Delsarte–Yudin bounds for 31 axes on ℝP⁵ with the double-Gaussian potential exp(−2.5r²) − 0.25 exp(−0.625r²)

N = 31 undirected axes in ℝ⁶ act as classical particles. Two at an angle θ have the distance r = sin θ. The energy E sums exp(−2.5r²) − 0.25 exp(−0.625r²) over all 465 pairs, and E₀ is its minimum. Particles may coincide.

Bounds are rounded outwards (lower ones down, upper ones up). Gaps and the slack on the trial come from the printed bounds.

Write exp(−2.5r²) − 0.25 exp(−0.625r²) as f(t), with t = cos²θ. The zonal polynomials of ℝP⁵ are P₁ = (6t − 1)/5, P₂ = (80t² − 48t + 3)/35, P₃ = (112t³ − 120t² + 30t − 1)/21, P₄ = (2304t⁴ − 3584t³ + 1680t² − 240t + 5)/165, P₅ = (5632t⁵ − 11520t⁴ + 8064t³ − 2240t² + 210t − 3)/143, … By the addition theorem, each structure factor S_k = 1 + (2/31) Σ_pairs P_k(t) is a sum of squares. For h = Σ c_k P_k,
E = 480.5 c₀ − 15.5 h(1) + Σ_pairs (f − h) + 15.5 Σ_(k≥1) c_k S_k,
so E₀ ≥ 480.5 c₀ − 15.5 h(1) if h ≤ f and c₁, c₂, … ≥ 0. Numerically f = −0.00706 + 0.323 P₁ + 0.287 P₂ + 0.113 P₃ + 0.0283 P₄ + 0.00516 P₅ + 0.000737 P₆ + (8.65×10⁻⁵) P₇ + (8.60×10⁻⁶) P₈ + … No coefficient with 1 ≤ k ≤ 20 is below −10⁻⁵.

Linear programs find h, and interval arithmetic proves h ≤ f. The dual optimum (uncertified) gives a particle w partners at each contact point t, and its first negative S_k shows the least degree worth trying next.
degree | t (w) with w ≥ 0.01 | f(t) | lower bound | next S_k ≤ −0.002 (k ≤ 14) | seconds
1 | 0.139 (30) | −0.03 | −13.86 | S₂ = −0.82 | 0.04
2 | 0 (11.5), 0.225 (18.5) | −0.052, −0.01 | −12.065 | – | 0.04

The best of 300 descents has, numerically, 31 inequivalent sites, with t from 1×10⁻⁷ to 0.343. Its S_k start 5.4×10⁻⁵, 0.0027, 1.4, 1.2, 0.65, 1.2, 1.0, 0.92. Its verified energy gives −12.065 ≤ E₀ ≤ −11.963. Random positions average −3.282, so the correlation energy (the amount that the upper bound saves) is 8.681. Relative to the correlation energy, the gap is 22% at degree 1 and 1.2% at 2.

A short certificate is exactly
h = −0.0121 + 0.2634 P₁ + 0.1521 P₂,
with h ≤ f proved on 9 subintervals. It has h(1) = 0.4034 against f(1) = 0.75, so E₀ ≥ −12.067. Its slack on the trial is 0.104. From unrounded values, the S_k supply 6.4% of that, including S₂ (6.2%). The table shares out the rest, assigning the trial's pairs to the nearest local minimum of f − h.
t | P₁, P₂ | f | h | pairs | share of slack
0 | −0.2, 0.086 | −0.05173 | −0.05174 | 204 | 41.8%
0.225 | 0.07, −0.107 | −0.00996 | −0.00996 | 261 | 51.8%

The same h gives E₀ ≥ −0.00605N² − 0.2017N for every N.
N | lower | upper
29 | −10.9374 | −10.8506
30 | −11.4960 | −11.4288
31 | −12.067 | −11.963
32 | −12.650 | −12.528
33 | −13.245 | −13.107